A Schur complement for the quantum Fredrickson–Andersen model on the complete bipartite graph of 2 + 3 sites

The bonds ⟨ij⟩ are 1–3, 1–4, 1–5, 2–3, 2–4, 2–5. Each site is 0 or 1 (excited, at energy δ), and at least one is excited. A site flips with amplitude −g times its number of excited neighbours. Enclose the lowest eigenvalue E₀ for
  (a) g = 1; δ = −4
  (b) g = 3; δ = −4
  (c) g = 1 on sites 1, 2 and 2 elsewhere; δ = 8

Bounds, including intermediate ones, are rounded outwards (lower ones down, upper ones up). Percentages come from the rounded numbers as printed.

(a) No off-diagonal element is positive, so by Perron–Frobenius some ground state is nonnegative and has every symmetry. Up to the site permutations (3 4 5), (1 2) and (3 4), the amplitudes (with their weights) are ψ₁ on 10000 (2), ψ₂ on 00100 (3), ψ₃ on 11000 (1), ψ₄ on 10100 (6), ψ₅ on 00110 (3), ψ₆ on 11100 (3), ψ₇ on 10110 (6), ψ₈ on 00111 (1), ψ₉ on 11110 (3), ψ₁₀ on 10111 (2), ψ₁₁ on 11111 (1). The weight w counts the configurations that share an amplitude. H is symmetric for the squared norm Σ wψ², and ⟨H⟩ = Σ wψ(Hψ)/Σ wψ². On the amplitudes, H acts as
  (Hψ)₁ = −4ψ₁ − 3ψ₄
  (Hψ)₂ = −4ψ₂ − 2ψ₄
  (Hψ)₃ = −8ψ₃ − 6ψ₆
  (Hψ)₄ = −ψ₁ − ψ₂ − 8ψ₄ − ψ₆ − 2ψ₇
  (Hψ)₅ = −8ψ₅ − 4ψ₇
  (Hψ)₆ = −2ψ₃ − 2ψ₄ − 12ψ₆ − 4ψ₉
  (Hψ)₇ = −2ψ₄ − 2ψ₅ − 12ψ₇ − 2ψ₉ − ψ₁₀
  (Hψ)₈ = −12ψ₈ − 6ψ₁₀
  (Hψ)₉ = −4ψ₆ − 4ψ₇ − 16ψ₉ − 2ψ₁₁
  (Hψ)₁₀ = −3ψ₇ − 3ψ₈ − 16ψ₁₀ − 3ψ₁₁
  (Hψ)₁₁ = −6ψ₉ − 6ψ₁₀ − 20ψ₁₁

Single out ψ₁₁, which has the lowest diagonal entry. Call its index a, and write Hₐₖ for the coefficient of ψₖ in (Hψ)ₐ. The block Q of the other amplitudes has no positive off-diagonal element. So for any positive vector u, it exceeds the diagonal matrix of the ratios dₖ = (Qu)ₖ/uₖ by a sum of squares. Eliminating those amplitudes then proves H ≥ E, if E is below every dₖ and Σₖ HₐₖHₖₐ/(dₖ − E) ≤ Hₐₐ − E. With u = (1, …, 1) the ratios are −7, −6, −14, −13, −12, −20, −19, −18, −24, −22, and E = −27.27 passes:
  12/(−24 + 27.27) + 18/(−22 + 27.27) ≤ 7.0853 ≤ −20 + 27.27 = 7.27.

With u = (1, 1, 1, 1, 1, 2, 2, 3, 4, 5) the ratios are −7, −6, −20, −16, −16, −22, −41/2, −22, −20, −19, and E = −25.27 passes:
  12/(−20 + 25.27) + 18/(−19 + 25.27) ≤ 5.1479 ≤ −20 + 25.27 = 5.27.

For an upper bound, ψ = (0, 0, 1, 1, 1, 3, 3, 6, 9, 13, 28) has Hψ = (−3, −2, −26, −17, −20, −76, −71, −150, −224, −319, −692) and ⟨H⟩ = (−26 − 102 − 60 − 684 − 1278 − 900 − 6048 − 8294 − 19376)/(1 + 6 + 3 + 27 + 54 + 36 + 243 + 338 + 784) = −9192/373 ≤ −24.6434. Second-order perturbation theory, Hₐₐ − Σₖ HₐₖHₖₐ/(Hₖₖ − Hₐₐ), gives −20 − 3 − 9/2 = −27.5, provably too low.

Hence −25.27 ≤ E₀ ≤ −24.6434, a gap of 13% of the trial energy's depth below the best unsymmetrized configuration (at −20). Numerically (uncertified) E₀ ≈ −24.6690, so the lower bound has 96% of the slack.

(b) Now
  (Hψ)₁ = −4ψ₁ − 9ψ₄
  (Hψ)₂ = −4ψ₂ − 6ψ₄
  (Hψ)₃ = −8ψ₃ − 18ψ₆
  (Hψ)₄ = −3ψ₁ − 3ψ₂ − 8ψ₄ − 3ψ₆ − 6ψ₇
  (Hψ)₅ = −8ψ₅ − 12ψ₇
  (Hψ)₆ = −6ψ₃ − 6ψ₄ − 12ψ₆ − 12ψ₉
  (Hψ)₇ = −6ψ₄ − 6ψ₅ − 12ψ₇ − 6ψ₉ − 3ψ₁₀
  (Hψ)₈ = −12ψ₈ − 18ψ₁₀
  (Hψ)₉ = −12ψ₆ − 12ψ₇ − 16ψ₉ − 6ψ₁₁
  (Hψ)₁₀ = −9ψ₇ − 9ψ₈ − 16ψ₁₀ − 9ψ₁₁
  (Hψ)₁₁ = −18ψ₉ − 18ψ₁₀ − 20ψ₁₁

Single out ψ₁₁. With u = (1, 1, 3, 2, 2, 4, 3, 5, 6, 7) the ratios are −22, −16, −32, −26, −26, −75/2, −39, −186/5, −30, −184/7, and E = −40.98 passes:
  108/(−30 + 40.98) + 162/(−184/7 + 40.98) ≤ 20.8608 ≤ −20 + 40.98 = 20.98.

For an upper bound, ψ = (0, 0, 2, 1, 1, 4, 3, 6, 7, 9, 15) has Hψ = (−9, −6, −88, −38, −44, −150, −117, −234, −286, −360, −588) and ⟨H⟩ = (−176 − 228 − 132 − 1800 − 2106 − 1404 − 6006 − 6480 − 8820)/(4 + 6 + 3 + 48 + 54 + 36 + 147 + 162 + 225) ≤ −39.6379. Second-order perturbation theory gives −20 − 27 − 81/2 = −87.5, provably too low.

Hence −40.98 ≤ E₀ ≤ −39.6379, a gap of 6.8% of the trial energy's depth below the best unsymmetrized configuration (at −20). Numerically E₀ ≈ −39.6714, so the lower bound has 98% of the slack.

(c) Now
  (Hψ)₁ = 8ψ₁ − 6ψ₄
  (Hψ)₂ = 8ψ₂ − 2ψ₄
  (Hψ)₃ = 16ψ₃ − 12ψ₆
  (Hψ)₄ = −2ψ₁ − ψ₂ + 16ψ₄ − ψ₆ − 4ψ₇
  (Hψ)₅ = 16ψ₅ − 4ψ₇
  (Hψ)₆ = −4ψ₃ − 2ψ₄ + 24ψ₆ − 8ψ₉
  (Hψ)₇ = −4ψ₄ − 2ψ₅ + 24ψ₇ − 2ψ₉ − 2ψ₁₀
  (Hψ)₈ = 24ψ₈ − 6ψ₁₀
  (Hψ)₉ = −8ψ₆ − 4ψ₇ + 32ψ₉ − 4ψ₁₁
  (Hψ)₁₀ = −6ψ₇ − 3ψ₈ + 32ψ₁₀ − 3ψ₁₁
  (Hψ)₁₁ = −12ψ₉ − 6ψ₁₀ + 40ψ₁₁

Single out ψ₁. With u = (12, 4, 10, 2, 3, 3, 1, 2, 1, 1) the ratios are 19/3, 7, 133/10, 10, 20/3, 22/3, 18, 12, 8, 10, and E = 6.28 passes:
  12/(133/10 − 6.28) ≤ 1.7095 ≤ 8 − 6.28 = 1.72.

For an upper bound, ψ = (28, 10, 2, 8, 1, 2, 2, 0, 1, 1, 0) has Hψ = (176, 64, 8, 52, 8, 16, 10, −6, 8, 20, −18) and ⟨H⟩ = (9856 + 1920 + 16 + 2496 + 24 + 96 + 120 + 24 + 40)/(1568 + 300 + 4 + 384 + 3 + 12 + 24 + 3 + 2) = 3648/575 ≤ 6.3444. Ignoring the degeneracy H₁₁ = H₂₂, second-order perturbation theory gives 8 − 3/2 = 6.5, provably too high.

Hence 6.28 ≤ E₀ ≤ 6.3444, a gap of 3.9% of the trial energy's depth below the best unsymmetrized configuration (at 8). Numerically E₀ ≈ 6.3318, so the lower bound has 80% of the slack.